Charge transfer with three strictly correlated electrons on 8 sites of a square lattice

A finite lattice model has three electrons, at most one per site. The sites are A (1,0), B (2,0), C (0,1), D (1,1), E (2,1), F (0,2), G (1,2), H (2,2):

    A B
  C D E
  F G H

The Coulomb pair energy 120/r is rounded to w = 120, 85, 60, 54, 42 at squared distances r² = 1, 2, 4, 5, 8. For 0 ≤ x ≤ 0.7 the mean occupations are ρ = A x, B 0.1 + x, C 0.3, D 0.3, E 0.4, F 0.4, G 0.7 − x, H 0.8 − x. A plan is a mixture of configurations (lists of occupied sites) with these means, and V(x) is the least mean repulsion of any plan.

The pair energies are
    B  C   D   E   F   G   H
A 120 85 120  85  54  60  54
B     54  85 120  42  54  60
C        120  60 120  85  54
D            120  85 120  85
E                 54  85 120
F                    120  60
G                        120

Lower bounds. For a potential u on the sites, let c be the least of repulsion minus summed u over the 56 configurations. Averaging over a plan gives V(x) ≥ c + Σ u_i ρ_i(x), a line of slope u_A + u_B − u_G − u_H. Each u below is optimal at the stated x, and a configuration that attains c is in brackets.
1. At x = 0, u = (0, 0, 25, 87, 91, 54, 145, 120) has c = 234 − 265 = −31 (AGH) and Σuρ = 289.1 − 265x, so V ≥ 258.1 − 265x.
2. At x = 0.7, u = (113, 117, 37, 109, 94, 0, 18, 18) has c = 325 − 339 = −14 (ABD) and Σuρ = 120.1 + 194x, so V ≥ 106.1 + 194x.
3. Lines 1 and 2 cross at x ≈ 0.33, where u = (6, 0, 6, 68, 43, 0, 37, 18) has c = 193 − 49 = 144 (AEF) and Σuρ = 79.7 − 49x, so V ≥ 223.7 − 49x.
4. Lines 1 and 3 cross at x ≈ 0.16, where u = (0, 0, 0, 68, 72, 0, 72, 76) has c = 230 − 144 = 86 (AEG) and Σuρ = 160.4 − 148x, so V ≥ 246.4 − 148x.
5. Lines 2 and 3 cross at x ≈ 0.48, where u = (84, 59, 37, 99, 55, 0, 37, 18) has c = 234 − 180 = 54 (ABG) and Σuρ = 109 + 88x, so V ≥ 163 + 88x.
6. Lines 3 and 4 cross at x ≈ 0.23, where u = (6, 0, 6, 68, 37, 0, 66, 41) has c = 230 − 109 = 121 (AEG) and Σuρ = 116 − 101x, so V ≥ 237 − 101x.
7. Lines 3 and 5 cross at x ≈ 0.44, where u = (25, 0, 25, 87, 43, 0, 37, 18) has c = 193 − 68 = 125 (ACH) and Σuρ = 91.1 − 30x, so V ≥ 216.1 − 30x.
8. Lines 2 and 5 cross at x ≈ 0.54, where u = (103, 107, 37, 99, 84, 0, 18, 18) has c = 216 − 210 = 6 (ABF) and Σuρ = 112.1 + 174x, so V ≥ 118.1 + 174x.
9. Lines 3 and 6 cross at x ≈ 0.26, where u = (6, 0, 6, 68, 37, 0, 43, 18) has c = 230 − 86 = 144 (AEG) and Σuρ = 81.5 − 55x, so V ≥ 225.5 − 55x.
10. Lines 5 and 8 cross at x ≈ 0.52, where u = (84, 88, 37, 99, 84, 0, 37, 18) has c = 234 − 209 = 25 (ABG) and Σuρ = 123.5 + 117x, so V ≥ 148.5 + 117x.

Upper bounds. At both ends, and wherever the highest line changes, a plan attains it:
x = 0: 0.3 DFH + 0.2 CGH + 0.2 EGH + 0.1 BGH + 0.1 CEG + 0.1 EFG costs 0.3·230 + 0.2·259 + 0.2·325 + 0.1·234 + 0.1·230 + 0.1·259 = 258.1.
Lines 1 and 4, x = 11.7/117 = 0.1: 0.3 CEG + 0.3 DFH + 0.2 BGH + 0.1 AGH + 0.1 EFH costs 0.3·230 + 0.3·230 + 0.2·234 + 0.1·234 + 0.1·234 = 231.6.
Lines 4 and 6, x = 9.4/47 = 0.2: 0.3 CEG + 0.2 BFH + 0.2 DFH + 0.1 AEG + 0.1 AGH + 0.1 BDH costs 0.3·230 + 0.2·162 + 0.2·230 + 0.1·230 + 0.1·234 + 0.1·230 = 216.8.
Lines 6 and 9, x = 11.5/46 = 0.25: 0.25 AEG + 0.25 DFH + 0.15 BFH + 0.15 CEG + 0.1 BCH + 0.05 BCG + 0.05 BDH costs 0.25·230 + 0.25·230 + 0.15·162 + 0.15·230 + 0.1·168 + 0.05·193 + 0.05·230 = 211.75.
Lines 9 and 3, x = 1.8/6 = 0.3: 0.3 AEG + 0.2 BCH + 0.2 DFH + 0.1 BDF + 0.1 BFH + 0.1 CEG costs 0.3·230 + 0.2·168 + 0.2·230 + 0.1·212 + 0.1·162 + 0.1·230 = 209.
Lines 3 and 7, x = 7.6/19 = 0.4: 0.3 AEG + 0.3 BCH + 0.2 BDF + 0.1 AEF + 0.1 DFH costs 0.3·230 + 0.3·168 + 0.2·212 + 0.1·193 + 0.1·230 = 204.1.
Lines 7 and 5, x = 53.1/118 = 0.45: 0.25 AEG + 0.25 BCH + 0.25 BDF + 0.15 AEF + 0.05 ACH + 0.05 BDH costs 0.25·230 + 0.25·168 + 0.25·212 + 0.15·193 + 0.05·193 + 0.05·230 = 202.6.
Lines 5 and 10, x = 14.5/29 = 0.5: 0.2 AEF + 0.2 BCH + 0.2 BDF + 0.1 ABG + 0.1 ACE + 0.1 AEG + 0.1 BDH costs 0.2·193 + 0.2·168 + 0.2·212 + 0.1·234 + 0.1·230 + 0.1·230 + 0.1·230 = 207.
Lines 10 and 8, x = 30.4/57 = 8/15: 7/30 AEF + 1/6 ABG + 1/6 BDF + 2/15 ACE + 2/15 BCH + 2/15 BDH + 1/30 BCE costs (7/30)·193 + (1/6)·234 + (1/6)·212 + (2/15)·230 + (2/15)·168 + (2/15)·230 + (1/30)·234 = 210.9.
Lines 8 and 2, x = 12/20 = 0.6: 0.3 BDF + 0.2 ABH + 0.2 ACE + 0.1 ABG + 0.1 AEF + 0.1 BCE costs 0.3·212 + 0.2·234 + 0.2·230 + 0.1·234 + 0.1·193 + 0.1·234 = 222.5.
x = 0.7: 0.2 ABD + 0.2 ABF + 0.2 BCE + 0.1 ABH + 0.1 ACE + 0.1 AEF + 0.1 BDF costs 0.2·325 + 0.2·216 + 0.2·234 + 0.1·234 + 0.1·230 + 0.1·193 + 0.1·212 = 241.9.
Mixing neighbouring plans attains it in between, so V is exact throughout. Its greatest sag below its end-to-end chord is 45.09, and relative to that the largest gap was 82% with 2 lines, 15% with 3, 12% with 4, 3.1% with 5, 2.8% with 6 or 7 and 1.4% with 8 or 9.

At a kink two potentials are optimal, so their difference stops a combination of counts n from fluctuating:
x | slope | in every optimal plan
0.1 | −265 → −148 | 19n(AB) − 6n(C) − 25n(H) − 35n(F) − 54n(G) = −60, and also n(CH) = 1
0.2 | −148 → −101 | 6n(AC) − 6n(G) − 35n(EH) = −35, and also n(EH) = 1
0.25 | −101 → −55 | n(GH) = 1
0.3 | −55 → −49 | n(E) − n(G) = 0
0.4 | −49 → −30 | n(ACD) = 1
0.45 | −30 → 88 | 59n(AB) + 12n(CDE) = 71
0.5 | 88 → 117 | n(BE) = 1
8/15 | 117 → 174 | n(AB) − n(G) = 1
0.6 | 174 → 194 | n(ABDE) = 2
For any bias b between −30 and 88, V(x) − bx is least at x = 0.45.